A strict-correlation bound on the ground state of three electrons hopping on 9 sites in a row

A finite lattice model has three spin-polarized electrons, at most one per site. The sites are at A 0, B 1, C 2, D 3, E 4, F 5, G 6, H 7, J 8. The Coulomb pair energy 60/r is rounded to w = 60, 30, 20, 15, 12, 10, 9, 8 at distances r = 1, 2, 3, 4, 5, 6, 7, 8. With n_i counting the particles on site i, the Hamiltonian is Ĥ = T + W, where W is the total repulsion and T hops with amplitude −t = −3 along the bonds AB, BC, CD, DE, EF, FG, GH, HJ. E₀ is its lowest eigenvalue.

Bounds are rounded outwards (lower ones down, upper ones up). Gaps come from the printed numbers.

The pair energies are
   B  C  D  E  F  G  H  J
A 60 30 20 15 12 10  9  8
B    60 30 20 15 12 10  9
C       60 30 20 15 12 10
D          60 30 20 15 12
E             60 30 20 15
F                60 30 20
G                   60 30
H                      60

Upper bounds. Without hopping, the best configuration (list of occupied sites) is AEJ, with repulsion 15 + 8 + 15 = 38, so E₀ ≤ 38. A trial vector from diagonalizing 84 states gives E₀ ≤ 31.837, with ⟨n⟩ = A 0.84, B 0.15, C 0.01, D 0.20, E 0.57, F 0.20, G 0.01, H 0.15, J 0.84 (rounding makes them total 2.97). Gaps are relative to the 6.163 that hopping gains.

Lower bounds. For any potential u, Ĥ = (T + Σ u_i n_i) + (W − Σ u_i n_i). The first part describes free fermions, and is at least the sum of its lowest filled levels, which are rounded down here. The second is classical, and is at least its minimum over the 84 configurations.
1. Take u = 0. The filled levels sum to −5.707 − 4.855 − 3.527 = −14.089. The classical minimum is 38, at AEJ. So E₀ ≥ 23.911 (gap 129%).
2. Take the mean field of the trial occupations, Σ_{j≠i} w_ij ⟨n_j⟩, rounded and shifted: u = (0, 49, 46, 43, 24, 43, 46, 49, 0). The filled levels sum to −0.184 − 0.184 + 23.078 = 22.710. The classical minimum is 55 − 141 = −86, at BDH (tied with BFH). So E₀ ≥ −63.290 (gap 1544%).
3. Maximize over u, which is Kohn–Sham theory with the strictly correlated functional, and round: u = (0, 5, 10, 4, 3, 4, 10, 5, 0). The filled levels sum to −1.682 − 1.585 − 1.054 = −4.321. The classical minimum is 55 − 20 = 35, at ACG (tied with ADH, AEJ, BFJ and CGJ). So E₀ ≥ 30.679 (gap 19%).

Before u is rounded, mixtures of the free ground states and of the classical minima share one density, A 0.75, B 0.23, C 0.04, D 0.23, E 0.51, F 0.23, G 0.04, H 0.23, J 0.75 (uncertified; rounding makes them total 3.01). The determinant of the filled levels is itself a trial state, with energy at most 32.9. The gap of 1.158 has two sources: the trial vector lies 0.350 above step 3's sum of levels and 0.808 above its classical minimum. Eight of the vector's likeliest configurations are
configuration | repulsion W | Σu | W − Σu above its minimum | probability
AEJ | 15 + 8 + 15 = 38 | 3 | 0 | 0.406
ADJ | 20 + 8 + 12 = 40 | 4 | 1 | 0.144
AFJ | 12 + 8 + 20 = 40 | 4 | 1 | 0.144
AEH | 15 + 9 + 20 = 44 | 8 | 1 | 0.075
BEJ | 20 + 9 + 15 = 44 | 8 | 1 | 0.075
ADH | 20 + 9 + 15 = 44 | 9 | 0 | 0.040
BFJ | 15 + 9 + 20 = 44 | 9 | 0 | 0.040
BEH | 20 + 10 + 20 = 50 | 13 | 2 | 0.014

Changing the hopping, with u optimized anew and each gap relative to that hopping's gain:
t | E₀ ≥, with u = 0 | E₀ ≥, best u | E₀ ≤ | gap
1 | 33.3 | 36.759 | 36.924 | 15%
3 | 23.9 | 30.679 | 31.837 | 19%
10 | −9.0 | 1.95 | 5.73 | 12%
30 | −102.9 | −90.27 | −82.42 | 6.5%
100 | −431.6 | −417.65 | −407.43 | 2.3%